23 free fermions in a polyomino of 16 squares

· A B C ·
D E F G H
I J K L M
N O P · ·

A to P are unit squares. Spinless fermions fill the lowest 23 levels λₙ of the continuum −∇² in their union, which has hard walls. Bound each level and the total energy. How evenly do they spread?

Bounds are rounded outwards (lower ones down, upper ones up). Gaps and percentages come from the printed bounds.

With area 16, the Li–Yau bound on the sum is 2π×23²/16 ≥ 207.7. Cutting the region into rectangles, and freeing each side that isn't entirely wall, lowers every level. A rectangle's levels are π² times the sum of (half-waves/length)² along x and y:

piece | size | hard on | levels/π²
ABC | 3×1 | left, right, top | (1/3)² + (1/2)² = 13/36; (2/3)² + (1/2)² = 25/36; 1 + (1/2)² = 5/4; (4/3)² + (1/2)² = 73/36; too high: (1/3)² + (3/2)² = 85/36
DEFIJKNOP | 3×3 | left, bottom | (1/6)² + (1/6)² = 1/18; (1/6)² + (1/2)² = 5/18; (1/2)² + (1/6)² = 5/18; (1/2)² + (1/2)² = 1/2; (1/6)² + (5/6)² = 13/18; (5/6)² + (1/6)² = 13/18; (1/2)² + (5/6)² = 17/18; (5/6)² + (1/2)² = 17/18; (1/6)² + (7/6)² = 25/18; (5/6)² + (5/6)² = 25/18; (7/6)² + (1/6)² = 25/18; (1/2)² + (7/6)² = 29/18; (7/6)² + (1/2)² = 29/18; too high: (5/6)² + (7/6)² = 37/18
GHLM | 2×2 | right, bottom | (1/4)² + (1/4)² = 1/8; (1/4)² + (3/4)² = 5/8; (3/4)² + (1/4)² = 5/8; (3/4)² + (3/4)² = 9/8; (1/4)² + (5/4)² = 13/8; (5/4)² + (1/4)² = 13/8; too high: (3/4)² + (5/4)² = 17/8

Hard partitions raise every level:

piece | size | levels/π²
ABC | 3×1 | (1/3)² + 1 = 10/9; (2/3)² + 1 = 13/9; 1 + 1 = 2; (4/3)² + 1 = 25/9; too high: (5/3)² + 1 = 34/9
DEFIJKNOP | 3×3 | (1/3)² + (1/3)² = 2/9; (1/3)² + (2/3)² = 5/9; (2/3)² + (1/3)² = 5/9; (2/3)² + (2/3)² = 8/9; (1/3)² + 1 = 10/9; 1 + (1/3)² = 10/9; (2/3)² + 1 = 13/9; 1 + (2/3)² = 13/9; (1/3)² + (4/3)² = 17/9; (4/3)² + (1/3)² = 17/9; 1 + 1 = 2; (2/3)² + (4/3)² = 20/9; (4/3)² + (2/3)² = 20/9; 1 + (4/3)² = 25/9; (4/3)² + 1 = 25/9; too high: (1/3)² + (5/3)² = 26/9
GHLM | 2×2 | (1/2)² + (1/2)² = 1/2; (1/2)² + 1 = 5/4; 1 + (1/2)² = 5/4; 1 + 1 = 2; (1/2)² + (3/2)² = 5/2; (3/2)² + (1/2)² = 5/2; too high: 1 + (3/2)² = 13/4

Crouzeix–Raviart levels μₙ on triangles of diameter at most h give 1/λₙ ≤ 1/μₙ + (0.1893h)² (Liu). This proves λ₂₇ ≥ 26.1, which lets the Lehmann–Goerisch method turn 26 piecewise polynomial Ritz functions into lower bounds. Level by level, there are four lower bounds and two upper ones:

n | ≥ cut | ≥ enclosing 5×4 box | ≥ Liu | ≥ Lehmann | ≤ Ritz | ≤ partitioned
1 | 0.54 | 1.01 | 1.41 | 1.4210 | 1.4211 | 2.20
2 | 1.23 | 2.19 | 2.80 | 2.8139 | 2.8140 | 4.94
3 | 2.74 | 2.86 | 3.96 | 3.9968 | 3.9969 | 5.49
4 | 2.74 | 4.04 | 5.05 | 5.0965 | 5.0966 | 5.49
5 | 3.56 | 4.16 | 5.65 | 5.6858 | 5.6859 | 8.78
6 | 4.93 | 5.94 | 7.09 | 7.1395 | 7.1396 | 10.97
7 | 6.16 | 6.02 | 8.02 | 8.0917 | 8.0918 | 10.97
8 | 6.16 | 6.93 | 8.91 | 9.0216 | 9.0217 | 10.97
9 | 6.85 | 7.13 | 10.10 | 10.2018 | 10.2020 | 12.34
10 | 7.12 | 8.78 | 11.14 | 11.2425 | 11.2426 | 12.34
11 | 7.12 | 9.10 | 11.61 | 11.7689 | 11.7691 | 14.26
12 | 9.32 | 10.26 | 11.89 | 12.0338 | 12.0340 | 14.26
13 | 9.32 | 10.48 | 13.66 | 13.8415 | 13.8417 | 14.26
14 | 11.10 | 11.44 | 14.78 | 14.9967 | 14.9968 | 18.65
15 | 12.33 | 11.86 | 15.59 | 15.8320 | 15.8322 | 18.65
16 | 13.70 | 12.33 | 15.79 | 16.0306 | 16.0309 | 19.74
17 | 13.70 | 13.42 | 16.65 | 16.8836 | 16.8841 | 19.74
18 | 13.70 | 14.82 | 18.31 | 18.6569 | 18.6577 | 19.74
19 | 15.90 | 15.42 | 19.35 | 19.7391 | 19.7393 | 21.94
20 | 15.90 | 15.81 | 19.82 | 20.1495 | 20.1507 | 21.94
21 | 16.03 | 16.18 | 20.58 | 20.9635 | 20.9649 | 24.68
22 | 16.03 | 16.67 | 21.23 | 21.6464 | 21.6485 | 24.68
23 | 20.01 | 17.00 | 21.79 | 22.2474 | 22.2506 | 27.42

Below, bracketing sums the cut and partitioned columns, and the finer Liu row and the last row sum theirs. The other rows are separate runs. Rows with a polynomial degree use Lehmann–Goerisch and Ritz, on meshes that are plain or graded towards the re-entrant corners. Liu's totals are compared with the last upper bound.

method | size | total ≥ | total ≤ | gap/upper | time
bracketing | 3 and 3 pieces | 216 | 345 | 37% | –
Liu, h = 0.50 | 366 edges | 235.6 | – | 19% | 50 ms
Liu, h = 0.13 | 6072 edges | 285.1 | – | 1.5% | 1.1 s
degree 2 | 111 functions | no bound, as Ritz value 26 is 29.35 | 314.6 | – | 20 ms
degree 3 | 262 functions | 276 | 292 | 5.5% | 50 ms
degree 3, graded | 568 functions | 282.5 | 290.7 | 2.8% | 80 ms
degree 5, graded | 2496 functions | 289.501 | 289.513 | 0.0041% | 0.4 s

A uniform gas would have 1.44 particles per unit area. The trial determinant has these densities, uncertified:

   · 1.10 1.43 1.17    ·
1.20 1.80 1.86 1.86 1.10
1.49 1.87 1.75 1.50 1.11
1.16 1.47 1.13    ·    ·